Chiral two-photon Rabi model: which of two sectors lies lower

A doublet (σz = ±1, σ₊ = σ₋† = |↑⟩⟨↓|) couples to untruncated oscillators a and b. In units of a's quantum,
H = a†a + b†b + 0.25σz + 0.6(a²σ₊ + a†²σ₋) + 0.6(b†²σ₊ + b²σ₋).
E₁ is the lowest energy among the states that H connects to |0,0,↓⟩ (no quanta in a, none in b), and E₂ the same for |1,0,↓⟩. Enclose E₂ − E₁.

Bounds are rounded outwards (lower ones down, upper ones up), and pivots are rounded down. Gaps come from the printed numbers.

First sector. a²σ₊ annihilates |0,0,↓⟩, and b†²σ₊ and a†²σ₋ alternately generate |0,0,↓⟩, |0,2,↑⟩, |2,2,↓⟩, |2,4,↑⟩, |4,4,↓⟩, …. In this chain d(n) = ⟨n|H|n⟩ and β(n) = ⟨n−1|H|n⟩², counting sites from 0.
|2j,2j,↓⟩: d(2j) = 2j + 2j − 0.25 = 4j − 0.25, β(2j) = 0.36(2j)(2j−1).
|2j,2j+2,↑⟩: d(2j+1) = 2j + (2j+2) + 0.25 = 4j + 2.25, β(2j+1) = 0.36(2j+2)(2j+1).
Thus d = −0.25, 2.25, 3.75, 6.25, 7.75, 10.25, 11.75, 14.25, … and β = 0, 0.72, 0.72, 4.32, 4.32, 10.8, 10.8, 20.16, ….

Second sector. a²σ₊ annihilates |1,0,↓⟩, and b†²σ₊ and a†²σ₋ alternately generate |1,0,↓⟩, |1,2,↑⟩, |3,2,↓⟩, |3,4,↑⟩, |5,4,↓⟩, ….
|2j+1,2j,↓⟩: d(2j) = (2j+1) + 2j − 0.25 = 4j + 0.75, β(2j) = 0.36(2j+1)(2j).
|2j+1,2j+2,↑⟩: d(2j+1) = (2j+1) + (2j+2) + 0.25 = 4j + 3.25, β(2j+1) = 0.36(2j+2)(2j+1).
Thus d = 0.75, 3.25, 4.75, 7.25, 8.75, 11.25, 12.75, 15.25, … and β = 0, 0.72, 2.16, 4.32, 7.2, 10.8, 15.12, 20.16, ….

In the first sector, ψ = (50, −16, 4, −1) has Σψ² = 2773 and Σdψ² = −625 + 576 + 60 + 6.25 = 17.25, and the links subtract 2(800√0.72 + 64√0.72 + 4√4.32) ≥ 1482.8, so ⟨H⟩ ≤ (17.25 − 1482.8)/2773 ≤ −0.528. For any weight q > 0, a link can lower the energy by at most qψ(n)² + (β/q)ψ(n−1)², by a completed square. So H ≥ diag R, with R(n) = d(n) − q(n) − β(n+1)/q(n+1) and q(0) = 0. In the second sector, q(2j) = 1.25(2j+1) and q(2j+1) = 1.25(2j+2) give, for n ≥ 1,
R(2j) = 4j + 0.75 − 1.25(2j+1) − 0.288(2j+1) = 0.924j − 0.788,
R(2j+1) = 4j + 3.25 − 1.25(2j+2) − 0.288(2j+2) = 0.924j + 0.174.
Beyond site 3, R(n) ≥ R(4) = 1.06 ≥ x = 0.424, so there the pivots of H − x, eliminated inwards by p(n) = d(n) − x − β(n+1)/p(n+1), are at least q(n). From q(4) = 6.25, rounding down:
p(3): 6.826 − 7.2/6.25 → 5.674
p(2): 4.326 − 4.32/5.674 → 3.564
p(1): 2.826 − 2.16/3.564 → 2.219
p(0): 0.326 − 0.72/2.219 → 0.001
All are positive, so E₂ ≥ 0.424 > −0.528 ≥ E₁.

Conversely, for E₂, ψ = (20, −8, 3, −1) has Σψ² = 474 and Σdψ² = 300 + 208 + 42.75 + 7.25 = 558, and the links subtract 2(160√0.72 + 24√2.16 + 3√4.32) ≥ 354.54, so ⟨H⟩ ≤ (558 − 354.54)/474 ≤ 0.43. For E₁, q(2j) = 1.5(2j) and q(2j+1) = 1.5(2j+2) give
R(2j) = 4j − 0.25 − 1.5(2j) − 0.24(2j+1) = 0.52j − 0.49,
R(2j+1) = 4j + 2.25 − 1.5(2j+2) − 0.24(2j+1) = 0.52j − 0.99.
Beyond site 3, R(n) ≥ R(5) = 0.05 ≥ x = −0.531, and from q(4) = 6:
p(3): 6.781 − 4.32/6 → 6.061
p(2): 4.281 − 4.32/6.061 → 3.568
p(1): 2.781 − 0.72/3.568 → 2.579
p(0): 0.281 − 0.72/2.579 → 0.001
Hence 0.952 ≤ E₂ − E₁ ≤ 0.43 + 0.531 = 0.961.

With more digits, and the two gaps' sum relative to the splitting of about 0.955:
last site kept | E₁ | E₂ | both gaps/splitting | decided | time
1 | [−0.534, −0.510] | [0.13, 0.49] | 0.40 | yes | 6 ms
2 | [−0.5294, −0.5261] | [0.423, 0.439] | 0.020 | yes | 6 ms
3 | [−0.52935, −0.52893] | [0.4254, 0.4281] | 0.0033 | yes | 6 ms
4 | [−0.529276, −0.529221] | [0.42572, 0.42621] | 5.7e-4 | yes | 7 ms
5 | [−0.5292714, −0.5292649] | [0.425827, 0.425898] | 8.1e-5 | yes | 8 ms
So 0.955091 ≤ E₂ − E₁ ≤ 0.955170 from the last row, against 1 without the coupling. The last row's upper states have ⟨a†a⟩ ≈ 0.0124, ⟨b†b⟩ ≈ 0.208 and ⟨σz⟩ ≈ −0.804, against ⟨a†a⟩ ≈ 1.05, ⟨b†b⟩ ≈ 0.303 and ⟨σz⟩ ≈ −0.746 (uncertified).

With the couplings scaled by λ:
λ | E₂ − E₁
0.25 | [0.999, 1.000]
0.5 | [0.997, 0.998]
0.75 | [0.986, 0.987]
1 | [0.955, 0.956]
1.25 | [0.879, 0.880]
1.5 | [0.690, 0.691]